Weighted cluster bounds for the Hubbard model on a chain with four-rings and four sites per cell at n = 1

Spin-½ electrons move on an infinite one-dimensional lattice with sites A, B, C and D in each cell. Each cell's bonds, with the far end's cell offset in brackets, are of five types:
  α: A–C
  β: B–D
  γ: C–D
  δ: A–D(1), D–A(1)
  ζ: C–C(1)
Coordination numbers are 3 for A, 1 for B, and 4 for C and D.

  H = −Σ_bonds t T_ij + Σ_sites (U/2) q_i²,

with T_ij = Σ_σ (c†_iσ c_jσ + h.c.) and q_i = n_i − 1. Here t = 1 and U = 12. There is n = 1 electron per site, and e is the ground-state energy per site. How well do clusters of 2 to 8 sites, and stars, bound e from below?

Bounds are rounded outwards (lower ones down, upper ones up), and levels are rounded down unless marked “about”. Unless stated otherwise, gaps and percentages come from the printed numbers.

Single bonds. Sharing each site's terms equally among its bonds writes H as a sum of two-site operators h.
  α, 1 per cell (1 = A, 2 = C): h = −T_12 + 2 q_1² + 1.5 q_2². With N = 0 to 4 electrons the lowest levels are 3.5, 1.75 − 0.25√17 ≥ 0.7192, 1.75 − 0.25√113 ≥ −0.9076, 1.75 − 0.25√17 ≥ 0.7192 and 3.5.
  β, 1 per cell (1 = B, 2 = D): h = −T_12 + 6 q_1² + 1.5 q_2². The levels are 7.5, 3.75 − 0.25√97 ≥ 1.2877, −0.5, 3.75 − 0.25√97 ≥ 1.2877 and 7.5.
  γ, 1 per cell (1 = C, 2 = D): h = −T_12 + 1.5(q_1² + q_2²). The levels are 3, 0.5, −1, 0.5 and 3.
  δ, 2 per cell (1 = A, 2 = D): the same h as α.
  ζ, 1 per cell (1 = C, 2 = C): the same h as γ.
The minima add, so e ≥ [−0.9076 − 0.5 − 1 + 2 × (−0.9076) − 1]/4 = −1.3057.

Stars. Give each site its own terms and half of each of its bonds. Its neighbours then enter through a single orbital 2, with hopping ½√(Σt²).
  A: Σt² = 3 × 1², so h = −√0.75 T_12 + 6 q_1², with lowest level 3 − 2√3 ≥ −0.4642 at N = 2.
  B: Σt² = 1², so h = −0.5 T_12 + 6 q_1², with lowest level 3 − √10 ≥ −0.1623 at N = 2.
  C: Σt² = 4 × 1², so h = −T_12 + 6 q_1², with lowest level 3 − √13 ≥ −0.6056 at N = 2.
  D: Σt² = 4 × 1², so h = −T_12 + 6 q_1², with lowest level 3 − √13 ≥ −0.6056 at N = 2.
So e ≥ [−0.4642 − 0.1623 − 0.6056 − 0.6056]/4 ≥ −0.4595.

Upper bounds come from trial states. Uncorrelated sites, filled at random so as to minimize just the on-site terms, have energy 0. A Hartree–Fock state in a doubled cell (local spins up to 0.49, hardly any net spin) gives e ≤ −0.2436. Matrix-product states of bond dimension 16, 40 and 100 give e ≤ −0.2694, −0.2843 and −0.2874. A gap is the distance from a lower bound to −0.2874, relative to the energy 0.2874 gained over the uncorrelated sites.

Anderson's clusters. Averaging a ground state over the lattice's symmetries keeps its energy and gives equivalent terms equal means. So if a cluster operator h has the same total coefficient, for each type of term, as one cell of H, then 4e = ⟨h⟩, which is at least the lowest level λ of h over all sectors of particle number and Sᶻ. Particle–hole symmetry makes a chemical potential unnecessary. A cluster's means refer to the lowest state of h, or to a mixture if there are several. Several clusters (I, II, …) may share h, and then their λ add. In equal sharing, each of them counts once for every symmetric copy that it has per cell. The table gives the lower bound on e when each total is shared equally, and when the shares are optimized. Sites are named by position, so B1 is site B of cell 1.
row | sites | shape | bonds | largest sector | equal weights | optimized | gap | seconds
(a) | A0 C0 D0; A0 B1 D1; A0 C0 C1 | path; path; path | 1α 1γ; 1β 1δ; 1α 1ζ | 9 | −0.9723 | −0.8639 | 201% | 0.1
(b) | A0 C0 C1 D1; A0 B0 C0 D0 | 4-ring; path | 1α 1γ 1δ 1ζ; 1α 1β 1γ | 36 | −0.7726 | −0.6503 | 126% | 0.1
(c) | A0 C0 C1 D1; A0 B1 D1 A2 | 4-ring; star | 1α 1γ 1δ 1ζ; 1β 2δ | 36 | −0.5575 | −0.5223 | 82% | <0.1
(d) | A0 C0 B1 C1 D1 | 4-ring, one dangling site | 1α 1β 1γ 1δ 1ζ | 100 | −0.5273 | −0.5273 | 83% | <0.1
(e) | A0 B0 C0 D0 A1 C1 | 4-ring, two dangling sites | 2α 1β 1γ 1δ 1ζ | 400 | −0.5994 | −0.5188 | 81% | 0.2
(f) | A0 C0 B1 C1 D1 A2 | 4-ring, two dangling sites | 1α 1β 1γ 2δ 1ζ | 400 | −0.4540 | −0.4272 | 49% | 0.2
(g) | A0 B0 C0 D0 A1 C1 D1 | two 4-rings, one dangling site | 2α 1β 2γ 2δ 1ζ | 1225 | −0.5298 | −0.5109 | 78% | 1
(h) | A0 B1 C1 D1 A2 C2 D3 | 4-ring, three dangling sites | 1α 1β 1γ 3δ 1ζ | 1225 | −0.5001 | −0.4007 | 39% | 1
(i) | A0 B0 C0 D0 A1 B1 C1 D1 | two 4-rings, two dangling sites | 2α 2β 2γ 2δ 1ζ | 4900 | −0.5100 | −0.5100 | 77% | 5
(j) | A0 C0 A1 B1 C1 D1 A2 C2 | two 4-rings, two dangling sites | 3α 1β 1γ 2δ 2ζ | 4900 | −0.3978 | −0.3535 | 23% | 8
With equal weights (e), (g), (h) and (i) each lose to some smaller cluster. At equal size, optimized (h) beats (g) despite having fewer bonds.

Number the sites as listed, from 1. Row (a) has bonds α 12, γ 23 in I, β 23, δ 13 in II and α 12, ζ 23 in III. Its optimized weights round to
  h on I = −0.45 T_12 − T_23 − 0.04 q_1² + 1.84 q_2² + 2.61 q_3².
  h on II = −T_23 − 2 T_13 + 6.07 q_1² + 6 q_2² + 3.39 q_3².
  h on III = −0.55 T_12 − T_23 − 0.03 q_1² + 3.18 q_2² + 0.98 q_3².
With 0, 1, 2, … electrons the lowest levels are about 4.41, 1.09, −0.904, −0.900, −0.904, 1.09, 4.41 on I; 15.46, 8.13, 1.90, −1.585, 1.90, 8.13, 15.46 on II; 4.13, 0.49, −0.970, −0.971, −0.970, 0.49, 4.13 on III. The proved minima give e ≥ [−0.9037 − 1.5847 − 0.9712]/4 = −0.8649. A separate certificate, not shown, has less rounded coefficients, and its own minima over all particle numbers give −0.8639.

Row (e) has bonds α 13 56, β 24, γ 34, δ 45, ζ 36. Its optimized weights round to
  h = −0.25 T_13 − 0.75 T_56 − T_24 − T_34 − 2 T_45 − T_36 − 0.01 q_1² + 6.01 q_5² + 6 q_2² + 4.71 q_3² + 1.29 q_6² + 6 q_4².
The levels are about 24.00, 15.56, 8.90, 3.55, −0.54, −2.079, −2.075, −2.079, −0.54, 3.55, 8.90, 15.56, 24.00. The proved minimum gives e ≥ −2.0790/4 ≥ −0.5198. A separate certificate with less rounded coefficients gives −0.5188.

Row (f) has bonds α 12, β 35, γ 45, δ 15 56, ζ 24. Its optimized weights round to
  h = −T_12 − T_35 − T_45 − 1.32 T_15 − 0.68 T_56 − T_24 + 6.06 q_1² − 0.06 q_6² + 6 q_3² + 3.04 q_2² + 2.96 q_4² + 6 q_5².
The levels are about 24.00, 16.08, 9.53, 4.31, 0.79, −1.705, −1.709, −1.705, 0.79, 4.31, 9.53, 16.08, 24.00. The proved minimum gives e ≥ −1.7087/4 ≥ −0.4272.

Row (h) has bonds α 56, β 24, γ 34, δ 14 45 57, ζ 36. In its certificate, h is the sum over rows of the coefficient times the average of the operators.
operators | equal share | mean at equal shares (uncertified) | optimized coefficient, rounded
T_ij on δ bonds, total −2:
  T_14 | 1/3 | 0.45 | −0.54
  T_45 | 1/3 | 0.29 | −1.08
  T_57 | 1/3 | 0.66 | −0.38
q_i² on A, total 6:
  q_1² | 1/2 | 0.03 | 0.05
  q_5² | 1/2 | 0.10 | 5.95
q_i² on C, total 6:
  q_3² | 1/2 | 0.11 | 2.81
  q_6² | 1/2 | 0.11 | 3.19
q_i² on D, total 6:
  q_4² | 1/2 | 0.11 | 6.04
  q_7² | 1/2 | 0.04 | −0.04
The terms that leave no choice add −T_56 − T_24 − T_34 − T_36 + 6 q_2².
The levels are about 24.00, 16.29, 9.79, 4.56, 0.91, −1.52, −1.599, −1.603, −1.599, −1.52, 0.91, 4.56, 9.79, 16.29, 24.00. The proved minimum gives e ≥ −1.6027/4 ≥ −0.4007. Equal weights let ⟨T_57⟩ exceed ⟨T_45⟩ by 0.37, and the optimum brings both to about 0.39.

Reweighting (h) gains 0.0994, or 47% of its gap at equal weights. By the unrounded bounds of separate runs, reweighting only q_i² gives 69% of that gain and only T_ij gives 9%.

The gap 0.1133 of (h) splits among the terms of H by the difference of their uncertified means:
term | coefficient per site | mean in the bound | in the best trial state | part of the gap
T_ij on α bonds | −0.25 | 0.44943 | 0.39916 | 0.013
T_ij on β bonds | −0.25 | 0.44900 | 0.46871 | −0.005
T_ij on γ bonds | −0.25 | 0.42136 | 0.31657 | 0.026
T_ij on δ bonds | −0.5 | 0.39360 | 0.34106 | 0.026
T_ij on ζ bonds | −0.25 | 0.89048 | 0.33803 | 0.138
q_i² on A | 1.5 | 0.05226 | 0.04359 | −0.013
q_i² on B | 1.5 | 0.01958 | 0.01967 | 0.0001
q_i² on C | 1.5 | 0.08929 | 0.05480 | −0.052
q_i² on D | 1.5 | 0.07137 | 0.05771 | −0.020

Result: −0.3535 ≤ e ≤ −0.2874, a gap of 23%. The lower bound comes from row (j), by a separate certificate that is not shown. The best mean-field energy found, −0.2436, is too high by 0.0438 to 0.1099.